Bose–Bose mixture on the body-centred cubic lattice at filling 1/2 + 1/4

Each site of the infinite body-centred cubic lattice holds any number of bosons a and b, with n = n_a + n_b. A site has 8 neighbours.
H = −Σ_⟨ij⟩ K_ij + Σ u_i, with K_ij = a_i†a_j + ½b_i†b_j + h.c. and u = 3n_a(n_a − 1) + 3n_b(n_b − 1) + 3n_a n_b.
Bound e, the lowest energy per site at mean density ⟨n_a⟩ = 1/2 and ⟨n_b⟩ = 1/4.

Bounds are rounded outwards (lower ones down, upper ones up). Gaps come from the printed numbers.

Anderson's bound writes H as a sum of overlapping cluster Hamiltonians h, each at least its lowest level. A chemical potential handles the density: replacing u by v = u + 5.3n_a + 2.6n_b shifts e by 3.3. Each h conserves N = Σ n, so small N can be diagonalized (levels at or near the minimum are rounded down, to certified floors). For the tail of large N, h is bounded by a sum of one-site floors, since K_ij ≤ κ_i + κ_j with κ = n_a + ½n_b, and minimizing over the composition gives u ≥ (9/4)n² − 3n. Of the coefficients of n_a and n_b, the lower is used for n.
A bond has h = −K₁₂ + (1/8)(v₁ + v₂). On |a, b⟩, |ab, 0⟩ (symmetrized) it is [0.9875, −3/2; −3/2, 1.3625]. For N = 0…4 the lowest levels, with their (N_a, N_b), are 0, −0.3376 (1, 0), −0.3367 (1, 1), −0.152 (2, 1), 0.352 (2, 2). For whole n the floor is 0.28125n² − 0.7125n ≥ 0.7n − 1.70625 on each end, so h ≥ 0.7N − 3.4125, which is at least 0.0875 from N = 5 on. So e ≥ −3.3 + 4 × (−0.3376) ≥ −4.651.

Trial states bound e from above. The best Gutzwiller product of one-site states that was found has probabilities P(0), P(1), … ≈ 0.412, 0.443, 0.129, 0.015, 0.001, <0.001, … with |⟨a⟩| = 0.69 and |⟨b⟩| = 0.49. From its unrounded amplitudes, on-site energy 0.8 and hopping −4.794 give e ≤ −3.994. Products of clusters of 2 sites, holding 1/8 of the bonds, give −3.996. Those of 3 sites, holding 1/6 of the bonds, give −3.997.

In the table, a cluster's bonds first have equal weights within a class, each with its share of its ends. Then each u, n_a, n_b and bond gets its own weight. The chemical potential is optimized for every entry. Sectors up to the listed N are certified one by one, on symmetric states, which hold the lowest level by Perron–Frobenius. Gaps from the reweighted bounds to −3.997 are relative to T = 4.79, the size of the hopping energy in the cluster product.
clusters | sites | N ≤ | states in the largest sector | e ≥ (equal) | e ≥ (reweighted) | gap | seconds
bonds | 2 | 18 | 50 | −4.649 | −4.649 | 14% | 0.7
pairs of adjacent bonds | 3 | 8 | 117 | −4.425 | −4.422 | 8.9% | 0.4
4-rings | 4, 4 | 10 | 428 | −4.370 | −4.370 | 7.8% | 2

For the 4-rings, leaving the weights of n, of u or of the bonds unoptimized gives −4.370, −4.370 or −4.370. With all weights free, also making equivalent sites agree on every P(n) up to n = 4 adds nothing visible. Thus −4.370 ≤ e ≤ −3.997.

With the hopping scaled by s, using reweighted 4-rings:
s | e ≥ | Gutzwiller e ≤
1/4 | −0.822 | −0.617
1/2 | −1.954 | −1.659
3/4 | −3.151 | −2.807
5/4 | −5.599 | −5.200
3/2 | −6.835 | −6.418
2 | −9.316 | −8.873
As e is concave in s, the true hopping energy at s = 1 is at least (−9.316 + 3.997)/1 = −5.319 and at most (−3.997 + 0.822)/0.75 < −4.233.